Dicke model of 5 + 20 qubits with a diamagnetic term

Qubits with Pauli matrices X, Y, Z form groups of N = 5 and 20, and Σₛ sums over group s. They couple to an untruncated mode through q = a + a† and yₛ = ΣₛXᵢ/√Nₛ. In units of a's quantum,
H = a†a + 0.125Σ₁Zᵢ + 2Σ₂Zᵢ + 0.1q² + 0.3qy₁ + 0.4qy₂.
Enclose the ground energy E over all spin sectors, and ⟨q²⟩.

Bounds are rounded outwards (lower ones down, upper ones up), and product states' energies are rounded up. Gaps come from the printed numbers.

With |A|² = A†A, a†a = |a − a†|²/4 + q²/4 − 1/2, so the commuting coordinates x = (q, y₁, y₂) have the potential xᵀKx/4, with K = [1.4, 0.6, 0.8; 0.6, 0, 0; 0.8, 0, 0]. The qubits' splittings are Δ = 0.25, 4. If each group were an oscillator (Holstein–Primakoff), the squared frequencies would be the eigenvalues of diag(1, 0.25, 4)(K + diag(0, 0.25, 4)), so z³ − 17.4625z² + 20.8375z + 0.2 = 0 and z ≈ −0.00952, 1.30, 16.2. A negative root means that ⟨X⟩ = 0 is unstable at large N, so there is no estimate. A product state with ⟨X⟩ = 0.508, 0.025, and each mode in its best Gaussian state, gives E ≤ −40.5403. Ritz's method on 2976 permutation-symmetric states about ⟨X⟩ = 0 gives E ≤ −40.6446, a gain of C ≈ 0.104.

From below, subtract |A|²/4 for one operator A on each mode and each qubit, as if the ground state were a Gaussian in x.
For a: A = (a − a†) + 1.121q + 0.487y₁ + 0.157y₂. Its commutator leaves (1.121 − 1)/2 = 0.0605.
For a qubit of group 1: A = −icY + 0.579(X − y₁/√5) + (0.21q + 0.309y₁ − 0.008y₂)/√5. Its own X has the weight 0.579 + (0.309 − 0.579)/5 = 0.525, so c = 0.25/0.525 ≈ 0.47619 makes the commutator supply 0.125Z. In the sum over the group, Σ(X − y/√N)² = N − y² and its cross terms cancel, so the group costs 5(c² + 0.579²)/4 ≤ 0.7025.
For a qubit of group 2: A = −icY + 2.002(X − y₂/√20) + (0.313q − 0.037y₁ + 1.995y₂)/√20. Its own X has the weight 2.002 + (1.995 − 2.002)/20 = 2.00165, so c = 4/2.00165 ≈ 1.99835, and the cost is 20(c² + 2.002²)/4 ≤ 40.0071.
Let W's rows be the linear forms in x that end each A. What is left of K is
K + diag(0, 0.579², 2.002²) − WᵀW = [0.00129, 0.000764, 0.001248; 0.000764, 0.001222, −0.000172; 0.001248, −0.000172, 0.003266].
That is positive semidefinite, with the nonzero pivots 0.0013, 7.7e-4, 9.8e-4, so E ≥ 0.0605 − 0.7025 − 40.0071 = −40.6491.

With more digits, and with parts of W left out:
restriction | lower bound | gap/C | time
no x in the mode's A (adiabatic) | −41.132 | 4.7 | 10 ms
W diagonal | −41.494 | 8.2 | 10 ms
no q in the qubits' A | −40.750 | 1.0 | 10 ms
no y in the mode's A | −40.902 | 2.5 | 10 ms
no restriction | −40.6477 | 0.030 | 10 ms

Re-optimized squares give H + 0.05q² ≥ −40.5879 and H − 0.05q² ≥ −40.7224. Subtracting E ≤ −40.6446 and dividing shows 1.134 ≤ ⟨q²⟩ ≤ 1.556 in the ground state, where a's vacuum has 1.

With one thing changed, and C taken afresh in each row:
change | product state's ⟨X⟩ | its energy | oscillator estimate | E | gap/C
mode–qubit couplings × 0.25 | 0, 0 | −40.5333920 | −40.5384286 | [−40.5384177, −40.5384154] | 4.6e-4
× 0.5 | 0, 0 | −40.533392 | −40.554791 | [−40.554520, −40.554498] | 0.0010
× 0.75 | 0, 0 | −40.53339 | −40.58872 | [−40.58597, −40.58570] | 0.0052
× 1.5 | 0.947, 0.122 | −40.981 | unstable | [−41.094, −41.062] | 0.40
× 2 | 0.991, 0.289 | −42.275 | unstable | [−42.414, −42.384] | 0.28
each N × 4 | 0.508, 0.025 | −162.4363 | unstable | [−162.5563, −162.5465] | 0.089
each N × 20 | 0.508, 0.025 | −812.548 | unstable | [−812.673, −812.637] | 0.40